Three proposed lower bounds for 10 electrons (6 up, 4 down) in a 3D trap

In the 3D continuum and in oscillator units, 10 electrons (6 up, 4 down) have H = Σ (pᵢ² + rᵢ²)/2 + Σ 3/rᵢⱼ, with 45 pairs. E is the lowest energy.
Test these claims.
(a) Use 1/r ≥ 3/(2·3.4) − r²/(2·3.4³). An antisymmetric state of 10 fermions needs 15 quanta, so E ≥ 3/2 + (57/2)·√(1 − 30/3.4³) + 202.5/3.4.
(b) Add a neutralizing ball of radius 3.4. The field's energy is positive, so Σ 1/rᵢⱼ ≥ 0.9·10²/3.4 − Σ rᵢⱼ²/(2·3.4³), and E ≥ 3/2 + (47/2)·√(1 − 30/3.4³) + 270/3.4.
(c) The oscillator shells give at least 25, and by convexity the classical potential energy is at least 202.5/30^(1/3), so E ≥ 25 + 202.5/30^(1/3).

Final and intermediate bounds are rounded outwards (lower ones down, upper ones up) unless marked otherwise, with their coefficients rounded in the safe direction. The gap comes from the printed bounds.

1. A determinant. Fill the unit oscillator's orbitals, labelled by Cartesian quanta: (0,0,0) (1,0,0) (0,1,0) (0,0,1) (1,1,0) (1,0,1) for spin up; (0,0,0) (1,0,0) (0,1,0) (0,0,1) for spin down. The pair distribution follows from the form factors ⟨a|e^(ik·r)|b⟩, quoted without e^(−x/2), where x = k²/2. Each mode contributes the Laguerre polynomial Lₙ(y) on the diagonal, and the squared modulus (m!/n!)y^(n−m)[Lₘ^(n−m)(y)]² between m < n quanta, with y half the square of that component of k.
Averaged over directions, the square of the diagonal form factors' sum is 100 − 200x/3 + 208x²/15 − 32x³/35 + 8x⁴/315.
Exchange removes the sum of all squared moduli, 6 + 5x²/3 + 8x⁴/315 (spin up) and 4 + x² (spin down).
Halving the rest, Σ⟨e^(ik·rᵢⱼ)⟩ = (45 − 100x/3 + 5.6x² − 16x³/35)e^(−x). By Fourier transformation, xʲe^(−x) adds to ⟨rˢ⟩ the Gaussian's value times (−s/2)(1 − s/2)…(j − 1 − s/2).
In Σ⟨1/rᵢⱼ⟩ the powers of x count as 1, 1/2, 3/4, 15/8 times √(2/π), which gives (45 − 50/3 + 4.2 − 6/7)·√(2/π) ≤ 25.274.
No particle can lose a quantum, so the centre of mass is in its ground state, and the relative motion has the oscillator energy 10 + 27/2 = 47/2, half of it kinetic.

2. The upper bound. Stretching only the relative coordinates by t gives ⟨H⟩ ≤ 3/2 + 47/(4t²) + 47t²/4 + 75.822/t. At t = 1.57, E ≤ 83.53.

3. A bound that holds. 1/r is convex in r², so 1/r ≥ 3/(2d) − r²/(2d³) for any d > 0, which leaves a solvable oscillator. The sum of rᵢⱼ² is the particle number times the sum of squared distances from the centre of mass, so only the relative modes soften, to a frequency Ω. Here Ω² = 1 − 30/d³ and the constant is 202.5/d. Filling shells, the relative modes give at least (47/2)Ω. At and near the optimized d:
d = 3.37: Ω = √(1 − 30/3.37³) ≥ 0.4649 and E ≥ 3/2 + (47/2)·0.4649 + 202.5/3.37 ≥ 72.51
d = 4.2: Ω = √(1 − 30/4.2³) ≥ 0.7714 and E ≥ 3/2 + (47/2)·0.7714 + 202.5/4.2 ≥ 67.84

4. The claims.
(a) comes to about 74.93, which the bounds here don't decide. The argument fails. The spatial function is antisymmetric only within the 6 up and the 4 down, which needs ten quanta.
(b) comes to 92.34 (rounded down), and is false: the trial state lies at least 8.81 below it. The field's energy includes each electron's own, which has to be made finite by smearing and then subtracted. With balls, that takes off at least 0.9·10^(4/3)/3.4.
(c) comes to 90.17 (rounded down), and is false: the trial state lies at least 6.64 below it. Both numbers use the whole trap.

Result: 72.51 ≤ E ≤ 83.53. The gap is 18.8% of the trial energy's rise above the free level, 83.53 − 25 = 58.53.